Proving the ground-state spin of a seven-site cluster with eight bonds as a site energy varies

The seven sites have one orbital each, and the eight bonds are 1–2–3–4–5–6, 2–6, 2–7 and 5–7. The Hamiltonian is H = −t Σ hᵢⱼ + U Σ nᵢ↑nᵢ↓ + V Σ (nᵢ − 1)(nⱼ − 1), where hᵢⱼ = Σσ (c†ᵢσ cⱼσ + h.c.) hops along a bond. Here t = 1, U = 6 and V = 2 on the bonds, so energies are in units of t.

Let H(λ) be this Hamiltonian with the energy of site 5 raised by λ. E(S) is the finite model's lowest energy with six electrons and total spin S. Which spin is lowest at each point of 0.5 ≤ λ ≤ 2?

Lower bounds are rounded down, intervals where the spin is proved are rounded inwards, and those that contain a crossing outwards. Percentages come from the printed intervals.

Values on a grid prove nothing in between, but each E is a minimum of functions linear in λ, and so is concave. It therefore lies above the chord through any two lower bounds, between their points, and below the straight line ⟨H(λ)⟩ of any one trial state, whose slope is that state's occupation of the shifted sites. The lower bounds below come from verified Cholesky factorizations (the numbers of multiplets are 490 for S = 0 and 588 for S = 1; 0.7 s in all), and the lines from the lowest state at each point, rounded upwards.

λ | E(0) ≥ | line above E(0) | E(1) ≥ | line above E(1) | other spins ≥
0.5 | −4.7920 | −5.2097 + 0.8356λ | −4.7008 | −5.0693 + 0.7373λ | −4.1828
1.2 | −4.2676 | −5.059 + 0.6597λ | −4.2598 | −4.8849 + 0.521λ | −3.7574
1.3 | −4.2029 | −5.0261 + 0.6333λ | −4.2092 | −4.8475 + 0.4911λ | −3.7047
2 | −3.8230 | −4.7345 + 0.4559λ | −3.9292 | −4.5722 + 0.3216λ | −3.3898

The lines above E(1) from λ = 1.3 and 2 meet at λ ≈ 1.6242, at a height of −4.0499. The nearest rival chord, under E(0), is at −4.0270 there and clears both ends too, so S = 1 on that whole interval. Between λ = 1.2 and 1.3, the chord under E(1) minus the line −5.059 + 0.6597λ above E(0) goes from 0.00756 to −0.00781, which gives S = 0 from 1.2 up to 1.249. Between λ = 1.3 and 1.2, the chord under E(0) minus the line −4.8475 + 0.4911λ above E(1) goes from 0.00617 to −0.00942, which gives S = 1 from 1.3 down to 1.261. The points were chosen one at a time, each near the middle of a long stretch that was still open. Using every interval's chords and the lines from its two ends, they decide this much:

point added | proved | share of the range left open
0.5 and 2 | S = 0 on (0.5, 0.78); S = 1 on (1.68, 2) | 60%
1.2 | S = 0 on (0.5, 1.23); S = 1 on (1.43, 2) | 13%
1.3 | S = 0 on (0.5, 1.249); S = 1 on (1.261, 2) | 0.80%

The singlet and the triplet cross somewhere in 1.249 ≤ λ ≤ 1.261. At λ = 1.3 their lines' slopes are 0.6333 and 0.4911, so raising λ favours the triplet.